Raising a lower bound a few Pauli strings at a time: 4 electrons in 3 orbitals of the molecule OCNN=S with its C–N3 bond stretched to 1.65 Å

The molecule CH₄N₂OS (SMILES OCNN=S, with its heavy atoms numbered from the left), with its C–N3 bond stretched from 1.44 to 1.65 Å. Bond lengths in Å: N3–N4 1.30. We keep 4 electrons in 3 localized RHF/6-31G* orbitals, and freeze the other 44. Filled in the mean field: 1 = σ(C–N3), 2 = π(N3–N4). Empty: 3 = σ*(C–N3).

Let a_p and b_p remove an up and a down electron from orbital p, and E_pq = a_p†a_q + b_p†b_q. Then H = Σ h_pq E_pq + ½ Σ (pq|rs) (E_pq E_rs − δ_qr E_ps) is defined by these rounded integrals, with h_pq = h_qp and (pq|rs) = (qp|rs) = (rs|pq). Any others are set to zero. That can drop small repulsion integrals. With that and the rounding, this H is only a model of the active space. Energies are in millihartree.
h11 = −2473, h22 = −2048, h33 = −1518, h12 = −20, h13 = 313, h23 = 19
(11|11) = 712, (11|22) = 500, (11|33) = 607, (22|22) = 572, (22|33) = 424, (33|33) = 608
(12|12) = 42, (13|13) = 159, (23|23) = 17
(11|12) = 4, (11|13) = −80, (11|23) = −6, (22|12) = 5, (22|13) = −128, (22|23) = −8, (33|12) = 5, (33|13) = 4, (33|23) = −4
(12|23) = −23, (13|23) = 4

Number the spin orbitals so that c_p = a_p and c_(p+3) = b_p. The Jordan–Wigner transformation gives each a qubit, with c_j = Z_1⋯Z_(j−1)(X_j + iY_j)/2, so that its occupation is (1 − Z_j)/2. Then H is the average of this sum and its image under the exchange of up and down, j ↔ j + 3:
−4144 + 1110.5 Z1 + 867.5 Z2 + 271 Z3 − 12.5 Y1Y2 − 12.5 X1X2 + 7 Y2Y3 + 7 X2X3 + 229 Z1Z2 + 224 Z1Z3 + 178 Z1Z4 + 250 Z1Z5 + 303.5 Z1Z6 + 52.5 Y1Y3 + 52.5 X1X3 + 203.5 Z2Z3 + 143 Z2Z5 + 212 Z2Z6 + 152 Z3Z6 + 158.5 Y1Z2Y3 + 158.5 X1Z2X3 + 3 Z1Y2Y3 + 3 Z1X2X3 − 2 Y1Y2Z4 − 2 X1X2Z4 + 3 Z1Y5Y6 + 3 Z1X5X6 − 0.5 Y1Y2Z3 − 2.5 Y1Y2Z5 − 2.5 Y1Y2Z6 − 0.5 X1X2Z3 − 2.5 X1X2Z5 − 2.5 X1X2Z6 + 4 Y2Y3Z5 + 4 X2X3Z5 + 2 Y2Y3Z6 + 2 X2X3Z6 + 40 Y1Z2Y3Z4 + 40 X1Z2X3Z4 + 10.5 Y1Y2Y4Y5 + 21 Y1Y2X4X5 − 11.5 Y1Y2Y5Y6 − 11.5 Y1Y2X5X6 + 64 Y1Z2Y3Z5 − 2 Y1Z2Y3Z6 + 10.5 X1X2X4X5 − 11.5 X1X2Y5Y6 − 11.5 X1X2X5X6 + 64 X1Z2X3Z5 − 2 X1Z2X3Z6 + 4.25 Y2Y3Y5Y6 + 8.5 Y2Y3X5X6 + 4.25 X2X3X5X6 + 2 Y1Z2Y3Y5Y6 + 2 Y1Z2Y3X5X6 + 2 X1Z2X3Y5Y6 + 2 X1Z2X3X5X6 + 39.75 Y1Z2Y3Y4Z5Y6 + 79.5 Y1Z2Y3X4Z5X6 + 39.75 X1Z2X3X4Z5X6

E₀ is the lowest energy of this finite-basis H for N↑ = 2 up and N↓ = 2 down electrons. ⟨H⟩ is linear in the moments, the expectation values of Pauli strings. As H is real, we can take the state to be real. Then strings with an odd number of Y's have moment zero, and so do those that change N↑ by an odd number. We also average the state over the exchange, so that images have the same moment. Minimizing ⟨H⟩ over all values of the moments that meet a chosen set of necessary conditions is a semidefinite program, and gives a lower bound (the moment or sum-of-squares hierarchy, or bootstrap).

The conditions that we impose are:
- Box bounds: every moment is within ±1.
- The square O†O has ⟨O†O⟩ ≥ 0 for every real combination O of the operators in a chosen basis, so that their moment matrix ⟨A†B⟩ is positive semidefinite. The basis can hold 1 and any string that is quadratic in the fermions: a single Z, or X or Y on each of two qubits with Z's between them, times i if it has one Y. The matrix has two blocks: mixed, for those that change N↑ by one, and same-spin, for the others. A moment enters the program when it first appears in H or in a condition, so a larger basis can bring new unknowns. So we test a candidate on the known part of its matrix, leaving out the operators whose products with it are new moments.
- Sum rules: ⟨(2N↑ − 4)P⟩ = ⟨(2N↓ − 4)P⟩ = 0 for every operator P that the basis can hold, where 2N↑ = 3 − Z1 − Z2 − Z3 and 2N↓ = 3 − Z4 − Z5 − Z6.

This H is small enough to diagonalize, so we do that first. To make a trial state, we take the main kets of the exact lowest state, and optimize and round their amplitudes. This trial state, which we don't normalize, gives an upper bound. Its kets give the qubits in order, with Z = 1 on 0 and Z = −1 on 1.
ψ = 100|110110⟩ − 10|011011⟩ − |011110⟩ − |101101⟩ − |110011⟩
Its energy is U ≈ −5858.407, and its correlation energy, counted from its first ket, is 16.4. By the gap we mean U minus the lower bound, and by a gain or loss a rise or fall of the lower bound. We also use E₀ to judge our progress and decide when to stop.

We start with these operators in the basis:
Block same-spin: all but iY1X2, iY1Z2X3, iX1Y2, iX1Z2Y3, iY2X3, iX2Y3, iY4X5, iY4Z5X6, iX4Y5, iX4Z5Y6, iY5X6 and iX5Y6
The bound is then −6022.4.

At each step we look for single operators or small groups that would rule out the current minimizer, and shortlist them, mainly by cheap estimates that use ψ. We try each candidate by solving again, and keep the one that raises the bound most per operator. Those that we show or work through are picked afterwards: the winner, and a sample that favours large gains and violations. Choices are made before rounding, and ties or very near ties are broken arbitrarily. Gains, losses and computed bounds follow from the rounded gaps, so a very small gain or loss shows as zero. Moments, matrix entries, weights and other diagnostics are each rounded from unrounded values, so they can disagree in the last digits, or show as zero when small. Numbers are computed in floating point unless they are called proved. Proved bounds are rounded outwards, and the windows between them come from the printed numbers, as do percentages. By the minimizer we mean the optimal moments, taken near their analytic centre if they aren't unique.

The dual solution is a certificate: it writes ⟨H⟩ as the bound plus nonnegative terms, such as weighted squares. A term's slack is its value in ψ, so the slacks add up to the gap and show where the bound, or ψ, falls short. In a tight certificate, an operator's square can therefore have a large weight only if the operator nearly annihilates ψ. A certificate's split into squares isn't unique, so squares that we quote in different places can come from different splits. If a square averages to −v at the minimizer, forcing it up to zero should raise the bound by about kv²/2, where k is its stiffness. A new operator often gains more than that, since it allows other squares too. One extra solve gives the stiffness of every square: 1/k = gᵀ(∇²Φ)⁻¹g, where g is the gradient of that average with respect to the independent moments, and Φ = −μ Σ log det is the interior-point solver's barrier, summed over the blocks and scalar inequalities, at the central path's point with μ = gap/200.

Step 1. The gap is 164.0. We try 23 candidates, and show 12.
Terms with most slack, taking at most one from each block: the square of Y1Z2Y3 + X1Z2X3 + Y4Z5Y6 + X4Z5X6 + … with weight 20 has 131.
(a) The minimizer has ⟨Y1Z2Y3X4Z5X6⟩ = −0.99 (−0.20 in ψ; coefficient 79.5 in ⟨H⟩, counting every term with this moment) and ⟨Z1⟩ = −1.00. For O = Y1Z2Z3Y4 + 0.7 iY1Z2Z3X4 − 0.7 X3Z4Z5X6,
⟨O†O⟩ = 1.98 + 1.4⟨Z1⟩ + 1.4⟨Y1Z2Y3X4Z5X6⟩ = 1.98 − 1.40 − 1.39 = −0.81, against 0.33 in ψ.
Adding iY1Z2Z3X4, Y1Z2Z3Y4 and X3Z4Z5X6 would give the enlarged matrix the lowest eigenvalue −0.40, whose eigenvector's square has stiffness 4700, which suggests a gain of 376, except that a gain can't exceed the gap. They gain 113.3.
(b) The minimizer has ⟨Z3⟩ = 1.00. For O = X3Z4Z5X6 − 0.7 Y1Z2Z3Y4 + 0.7 iY3Z4Z5X6,
⟨O†O⟩ = 1.98 + 1.4⟨Y1Z2Y3X4Z5X6⟩ − 1.4⟨Z3⟩ = 1.98 − 1.39 − 1.40 = −0.81, against 0.33 in ψ.
Adding Y1Z2Z3Y4, iY3Z4Z5X6 and X3Z4Z5X6 would give eigenvalue −0.40 and stiffness 4000, so we expect 320, except that a gain can't exceed the gap. They gain 88.8.
Gains from other candidates: iY1X2 → 0.0; iY1Z2X3 → 143.9; iX1Z2Y3 → 143.9; iY4X5 → 0.0; iY4Z5X6 → 143.9; iX4Y5 → 0.0; iX4Z5Y6 → 143.9; iY1Z2Z3X4, X1Z2Z3X4 and Y3Z4Z5Y6 → 113.3; iY1Z2Z3Z4Z5X6, X1Z2Z3Z4Z5X6 and iX3Y4 → 113.3; iY1Z2Z3Z4Z5X6, X3X4 and iX3Y4 → 113.3.
We keep iY1Z2X3. To see why iY1Z2X3 and X1Z2X3 go together, note that iY1Z2X3|110110⟩ = X1Z2X3|110110⟩. So this ket of ψ is annihilated by iY1Z2X3 − X1Z2X3. Its square averages to 0.040 in ψ, against 1.0 for iY1Z2X3 alone. The new certificate has iY1Z2X3 in the square of iY1Z2X3 − 0.84 X1Z2X3 − 0.2 Y4Z5Y6 + 0.05 Z1 + …, with weight 325, and its cross terms with iY1Z2X3 supply 32 of the coefficient 158.5 of ⟨X1Z2X3⟩ in ⟨H⟩.

Step 2. The gap is 20.14. We try 22 candidates, and show 10.
(a) The minimizer has ⟨Y2Y3X5X6⟩ = −0.99 (−0.02 in ψ; coefficient 8.5 in ⟨H⟩) and ⟨Z2⟩ = −1.00. For O = X2X3 − 0.7 iY2X3 + 0.7 Y5Y6,
⟨O†O⟩ = 1.98 + 1.4⟨Z2⟩ + 1.4⟨Y2Y3X5X6⟩ = 1.98 − 1.40 − 1.39 = −0.81, against 0.55 in ψ.
Adding iY2X3 would give eigenvalue −0.67 and stiffness 69, so we expect 15. It gains 16.50.
(b) For O = X5X6 + 0.7 Y2Y3 − 0.7 iY5X6,
⟨O†O⟩ = 1.98 + 1.4⟨Y2Y3X5X6⟩ + 1.4⟨Z2⟩ = 1.98 − 1.39 − 1.40 = −0.81, against 0.55 in ψ.
Adding iY5X6 would bring in the new moment ⟨Y1Z2X3Y5X6⟩, and give eigenvalue −0.67 and stiffness 69, so we expect 15. It gains 16.33.
Gains from other candidates: iX1Y2 → 0.03; iX2Y3 → 16.49; iX4Y5 → 0.03; Y2Z3Z4Y5, iX2Z3Z4Y5 and X3Z4Z5X6 → 11.13; iY2Z3Z4Z5X6, Y2Z3Z4Z5Y6 and iX3Z4Y5 → 7.57; iY2Z3Z4Z5X6, X3Z4X5 and iX3Z4Y5 → 11.13; Y2Z3Z4Z5Y6, iX2Z3Z4Z5Y6 and iY3Z4X5 → 11.13; X2Z3Z4X5, iX2Z3Z4Y5 and Y3Z4Z5Y6 → 11.13.
We keep iY2X3. Note that iY2X3|110110⟩ = X2X3|110110⟩. So this ket of ψ is annihilated by iY2X3 − X2X3. Its square averages to less than 0.001 in ψ, against 1.0 for iY2X3 alone. The new certificate has iY2X3 in the square of iY2X3 − 0.94 X2X3 + 0.09 Y1Y2 + 0.09 X1X2 + …, with weight 126.

Step 3. The gap is 3.64. We try 12 candidates, and show 7.
The off-diagonal moments that lower the minimizer's energy most, relative to ψ, are ⟨Y1Z2Y3X4Z5X6⟩ = −0.24 (−0.20 in ψ; coefficient 79.5 in ⟨H⟩), ⟨Y1Z2Y3Y4Z5Y6⟩ = −0.24 (−0.20 in ψ; coefficient 39.75 in ⟨H⟩) and ⟨X1Z2X3X4Z5X6⟩ = −0.24 (−0.20 in ψ; coefficient 39.75 in ⟨H⟩).
The minimizer has ⟨Y1Y2X4X5⟩ = −0.017 (0.002 in ψ; coefficient 21 in ⟨H⟩), ⟨Y1Y2Y4Y5⟩ = −0.014 (0.002 in ψ; coefficient 10.5 in ⟨H⟩), ⟨Z2⟩ = −0.9978 and ⟨Z1Z2⟩ = 0.969. For O = iY4X5 + Y4Y5 + 0.4 Y1Y2 + 0.4 X1X2,
⟨O†O⟩ = 2.32 + 2⟨Z2⟩ + 0.8⟨Y1Y2Y4Y5⟩ + 0.8⟨Y1Y2X4X5⟩ − 0.32⟨Z1Z2⟩ = 2.3200 − 1.9956 − 0.0112 − 0.0136 − 0.3101 = −0.0105, against 0.010 in ψ.
Adding iY4X5 would bring in the new moments ⟨Y1Z2X3Y4X5⟩ and ⟨Y1X2Y5X6⟩, and give eigenvalue −0.0091 and stiffness 190, so we expect 0.01. It gains 0.01.
Other candidates:
add | lowest eigenvector of the enlarged matrix | eigenvalue −v | eigenvector's square in ψ | k | kv²/2 | gain
iX2Y3 | 0.7 Y2Y3 + 0.5 iX2Y3 + 0.4 Y5Y6 − 0.3 X5X6 + … | −0.020 | 0.0087 | 320 | 0.06 | 0.22
iX5Y6 | 0.7 Y5Y6 + 0.5 iX5Y6 + 0.4 Y2Y3 − 0.3 X2X3 + … | −0.020 | 0.0081 | 330 | 0.07 | 0.22
iY2Z3Z4X5, Y2Z3Z4Y5, iX3Z4Z5Y6 | 0.7 iY2Z3Z4X5 + 0.7 Y2Z3Z4Y5 + 0.08 iX3Z4Z5Y6 | −0.0050 | 0.0050 | 6400 | 0.08 | 0.05
iY2Z3Z4X5, X2Z3Z4X5, iX3Z4Z5Y6 | 0.7 iY2Z3Z4X5 − 0.7 X2Z3Z4X5 + 0.08 iX3Z4Z5Y6 | −0.0050 | 0.0050 | 6400 | 0.08 | 0.05
Y2Z3Z4Z5Y6, iX2Z3Z4Z5Y6, X3Z4X5 | 0.7 Y2Z3Z4Z5Y6 + 0.7 iX2Z3Z4Z5Y6 − 0.08 X3Z4X5 | −0.0050 | 0.0050 | 6400 | 0.08 | 0.05
Y2Z3Z4Z5Y6, X3Z4X5, iX3Z4Y5 | 0.7 X3Z4X5 − 0.7 iX3Z4Y5 − 0.08 Y2Z3Z4Z5Y6 | −0.0050 | 0.0050 | 6400 | 0.08 | 0.05
We keep iX2Y3. Note that iX2Y3|110110⟩ = −Y2Y3|110110⟩. So this ket of ψ is annihilated by iX2Y3 + Y2Y3. Its square averages to less than 0.001 in ψ, against 1.0 for iX2Y3 alone. The new certificate has iX2Y3 in the square of Y2Y3 + iX2Y3 + 0.54 iY2X3 − 0.54 X2X3 + …, with weight 138.

Step 4. The gap is 3.42. We try 6 candidates, and show 5.
Terms with most slack: the square of iY1Z2X3 − 0.74 X1Z2X3 − 0.29 Y4Z5Y6 − 0.63 + … with weight 117 has 2.2.
Gains from some candidates: iY1X2 → 0.01; iX1Y2 → 0.01; iX1Z2Y3 → 0.10; iY4X5 → 0.00; iX4Z5Y6 → 0.10.
A larger group can help where its members can't. So when progress is slow, we may also add many of a block's operators at once, and repeatedly drop those that the certificate needs least. Of the groups along the way that are small enough for one step (never over 14) and keep over 15% of the gain that the pruning starts with, we take the one that gains most per operator. Blocks that lack fewer than four operators are left out. A dash means that the operators added gain too little to be worth pruning, or that pruning left no such group.
block | missing operators | gain from all | group left by pruning | its gain | per operator
same-spin | 9 | 0.43 | iX1Y2, iY4X5, iX4Z5Y6 | 0.41 | 0.14
mixed | 36 | 3.39 | X1Z2Z3Z4Z5X6, iY2Z3Z4X5, X2Z3Z4X5, iX2Z3Z4Y5, iY3X4, Y3Y4, iY3Z4Z5X6, iX3Y4, iX3Z4Z5Y6 | 2.77 | 0.31
We keep X1Z2Z3Z4Z5X6, iY2Z3Z4X5, X2Z3Z4X5, iX2Z3Z4Y5, iY3X4, Y3Y4, iY3Z4Z5X6, iX3Y4 and iX3Z4Z5Y6.

Step 5. The gap is 0.647. We try 36 candidates, and show 4.
Terms with most slack: the square of Y1Y2 + X1X2 + 0.99 Y4Y5 + 0.99 X4X5 + … with weight 5.3 has 0.51.
Gains from some candidates: iX1Y2 → 0.008; iX1Z2Y3 → 0.029; Y3Z4Z5Y6 → 0.015; iX3Z4Y5 → 0.009.
We again try pruning whole blocks.
block | missing operators | gain from all | group left by pruning | its gain | per operator
same-spin | 9 | 0.366 | iY1X2, iX4Y5 | 0.321 | 0.161
mixed | 27 | 0.620 | – | – | –
We keep iY1X2 and iX4Y5.

Step 6. The gap is 0.326. We try 34 candidates, and show 8.
The minimizer has ⟨Y2Y3Y5Y6⟩ = −0.03758 (−0.020 in ψ; coefficient 4.25 in ⟨H⟩), ⟨Z2⟩ = −0.99917 and ⟨X2Y3X5Y6⟩ = 0.03676. For O = Y2Y3 + Y5Y6 + 0.96 iX2Y3 + 0.96 iX5Y6,
⟨O†O⟩ = 3.8432 + 2⟨Y2Y3Y5Y6⟩ + 3.84⟨Z2⟩ + 1.8432⟨X2Y3X5Y6⟩ = 3.84320 − 0.07516 − 3.83681 + 0.06776 = −0.00101, against 0.00086 in ψ.
Adding iX5Y6 would bring in the new moments ⟨Y1X2X5Y6⟩, ⟨Y1Z2X3X5Y6⟩ and ⟨X2Y3Y5X6⟩, and give eigenvalue −0.00043 and stiffness 4200, so we expect less than 0.001. It gains 0.005.
Other candidates:
add | eigenvector | −v | in ψ | k | kv²/2 | gain
iX1Z2Y3 | 0.7 Y1Z2Y3 + 0.5 iX1Z2Y3 + 0.4 Y4Z5Y6 − 0.3 X4Z5X6 + … | −0.00051 | 0.00010 | 200000 | 0.026 | 0.039
iX4Z5Y6 | 0.7 Y4Z5Y6 + 0.5 iX4Z5Y6 + 0.4 Y1Z2Y3 − 0.3 X1Z2X3 + … | −0.00050 | 0.00010 | 190000 | 0.024 | 0.032
iY1Z2Z3X4, Y1Z2Z3Y4 | 0.5 iY1Z2Z3X4 + 0.5 iX2Z3Z4Y5 + 0.5 Y1Z2Z3Y4 − 0.5 X2Z3Z4X5 + … | −0.0075 | 0.00012 | 11000 | 0.31 | 0.161
iY1Z2Z3X4, X1Z2Z3X4 | 0.5 iY1Z2Z3X4 + 0.5 iX2Z3Z4Y5 − 0.5 X1Z2Z3X4 − 0.5 X2Z3Z4X5 + … | −0.0076 | 0.00012 | 11000 | 0.32 | 0.161
Y1Z2Z3Y4, X1Z2Z3X4, iX1Z2Z3Y4 | 0.6 iX1Z2Z3Y4 + 0.5 iY2Z3Z4X5 − 0.5 X2Z3Z4X5 − 0.3 X1Z2Z3X4 + … | −0.0086 | 0.00011 | 9200 | 0.34 | 0.156
Y1Z2Z3Y4, iX1Z2Z3Y4 | 0.5 iX1Z2Z3Y4 + 0.5 iY2Z3Z4X5 − 0.5 X2Z3Z4X5 + 0.5 Y1Z2Z3Y4 + … | −0.0075 | 0.00011 | 12000 | 0.34 | 0.153
X1Z2Z3X4, iX1Z2Z3Y4 | 0.5 iX1Z2Z3Y4 + 0.5 iY2Z3Z4X5 − 0.5 X2Z3Z4X5 − 0.5 X1Z2Z3X4 + … | −0.0075 | 0.00011 | 12000 | 0.34 | 0.154
We keep iY1Z2Z3X4 and Y1Z2Z3Y4. Note that iY1Z2Z3X4|110110⟩ = −Y1Z2Z3Y4|110110⟩. So this ket of ψ is annihilated by iY1Z2Z3X4 + Y1Z2Z3Y4. Its square averages to 0.040 in ψ, against 1.0 for iY1Z2Z3X4 alone. The new certificate has iY1Z2Z3X4 in the square of iY1Z2Z3X4 + 0.98 Y1Z2Z3Y4 + 0.39 Y3Y4 + 0.21 iX3Z4Z5Y6 + …, with weight 75, and its cross terms with iY1Z2Z3X4 supply 32 of the coefficient 39.75 of ⟨Y1Z2Y3Y4Z5Y6⟩ in ⟨H⟩.

Step 7. The gap is 0.165. We try 34 candidates, and show 7.
add | eigenvector | −v | in ψ | k | kv²/2 | gain
iX1Y2 | 0.5 iX1Y2 − 0.5 X1X2 + 0.5 iY1X2 + 0.5 Y1Y2 + … | −0.00074 | 0.00066 | 230000 | 0.063 | 0.109
iY4X5 | 0.5 iY4X5 − 0.5 X4X5 + 0.5 Y4Y5 + 0.5 iX4Y5 + … | −0.00080 | 0.00068 | 180000 | 0.058 | 0.112
iX4Z5Y6 | 0.6 Y4Z5Y6 + 0.6 iX4Z5Y6 + 0.3 Z2 − 0.2 Z1 + … | −0.00016 | 0.000087 | 480000 | 0.006 | 0.010
iY1Z2Z3Z4Z5X6 | 0.5 Y3Y4 − 0.5 iY1Z2Z3Z4Z5X6 + 0.5 iY3X4 + 0.4 X1Z2Z3Z4Z5X6 + … | −0.00011 | 0.000022 | 200000 | 0.001 | 0.003
iX1Z2Z3Y4 | 0.6 iX1Z2Z3Y4 + 0.5 iY2Z3Z4X5 − 0.5 X2Z3Z4X5 + 0.3 Y1Z2Z3Y4 + … | −0.0063 | 0.00003 | 11000 | 0.22 | 0.105
Y2Z3Z4Y5, X3Z4Z5X6 | 0.6 X3Z4Z5X6 − 0.5 Y2Z3Z4Y5 + 0.3 iY3Z4Z5X6 + 0.3 iX3Z4Z5Y6 + … | −0.00083 | 0.000084 | 22000 | 0.008 | 0.032
X3Z4Z5X6 | 0.7 X3Z4Z5X6 − 0.4 Y3Y4 + 0.4 iY3Z4Z5X6 + 0.3 iX3Z4Z5Y6 + … | −0.00027 | 0.000070 | 120000 | 0.004 | 0.009
We keep iY4X5.

With 17 operators added, the bound is −5858.460 and the gap is 0.053. We stop here, because little is left to gain in this way.

Gains from completing one block: same-spin → 0.009; mixed → 0.026.
Putting every allowed operator into the basis would leave a gap of 0.027.

To see which of the first 6 choices still matter, we take each out of the final basis in turn:
operators | gain when added | loss if removed now
iY1Z2X3 | 143.9 | 0.578
iY2X3 | 16.50 | 0.013
iX2Y3 | 0.22 | 0.013
X1Z2Z3Z4Z5X6, iY2Z3Z4X5, X2Z3Z4X5, iX2Z3Z4Y5, iY3X4, Y3Y4, iY3Z4Z5X6, iX3Y4, iX3Z4Z5Y6 | 2.77 | 3.09
iY1X2, iX4Y5 | 0.321 | 0.371
iY1Z2Z3X4, Y1Z2Z3Y4 | 0.161 | 0.266

A cheaper search takes the candidate with the highest score per operator at each step, without trying the others. Let −v be the lowest eigenvalue that the candidate's block would have at the minimizer, and s the average in ψ of that eigenvector's square. From the same start, each score picks up to 14 operators, and stops sooner if it finds no candidate that fits. These are its picks, and the gap after each:
By the violation v: iY1Z2X3 → 20.14; iX2Y3 → 3.65; iY2X3 → 3.42; iY1X2 → 3.41; iX1Y2 → 3.14; iX1Z2Y3 → 2.994.
By the relative violation v/(v + s): iY1Z2X3 → 20.14; iY2X3 → 3.64; iX5Y6 → 3.42; iX4Z5Y6 → 3.32; iX1Y2 → 3.31; iY4X5 → 2.994.
By their product v²/(v + s): iY1Z2X3 → 20.14; iY2X3 → 3.64; iX5Y6 → 3.42; iY1X2 → 3.41; iX1Y2 → 3.16; iX4Z5Y6 → 3.01; iX2Y3 → 2.994.
By the estimate kv²/2, capped at gap × v/(v + s): iY1Z2X3 → 20.14; iX2Y3 → 3.65; iY5X6 → 3.42; iX4Z5Y6 → 3.32; iX1Y2 → 3.31; iY4X5 → 2.994.
The search above, which also added many operators at once and pruned them, left 0.326 after 14 operators.

The sum-of-squares certificate for the conditions that we chose, rounded to rational numbers and verified in exact arithmetic, proves E₀ ≥ −5858.461. These are some of its main squares:
weight | operator | slack
198 | X2Z3Z4X5 − 0.51 iX2Z3Z4Y5 − 0.49 iY2Z3Z4X5 + 0.11 Y3Y4 + … | 0.001
189 | iY1Z2X3 − 0.87 X1Z2X3 − 0.24 Y4Z5Y6 + 0.2 Z6 + … | 0.022
133 | Y3Y4 + 0.78 iY3X4 + 0.28 iY1Z2Z3X4 + 0.27 Y1Z2Z3Y4 + … | 0.005
62 | Y2Y3 + iX2Y3 − 0.36 Y1Y2 − 0.34 iY1X2 + … | 0.013
50 | iY1Z2Z3X4 + 0.98 Y1Z2Z3Y4 + 0.1 iY3Z4Z5X6 + 0.1 iX3Z4Z5Y6 + … | 0.001
17 | iY1X2 − 0.98 iX4Y5 + 0.9 Y1Y2 + 0.88 X4X5 + … | 0.007
Note that X2Z3Z4X5|110110⟩ = iX2Z3Z4Y5|110110⟩. So this ket of ψ is annihilated by X2Z3Z4X5 − iX2Z3Z4Y5. Its square averages to less than 0.001 in ψ, against 1.0 for X2Z3Z4X5 alone.

With the trial state, we have proved −5858.461 ≤ E₀ ≤ −5858.406, a window of 0.055, or 0.34% of ψ's correlation energy. Our earlier diagonalization gave E₀ ≈ −5858.434, so the lower bound is off by 0.027 and the upper by 0.028.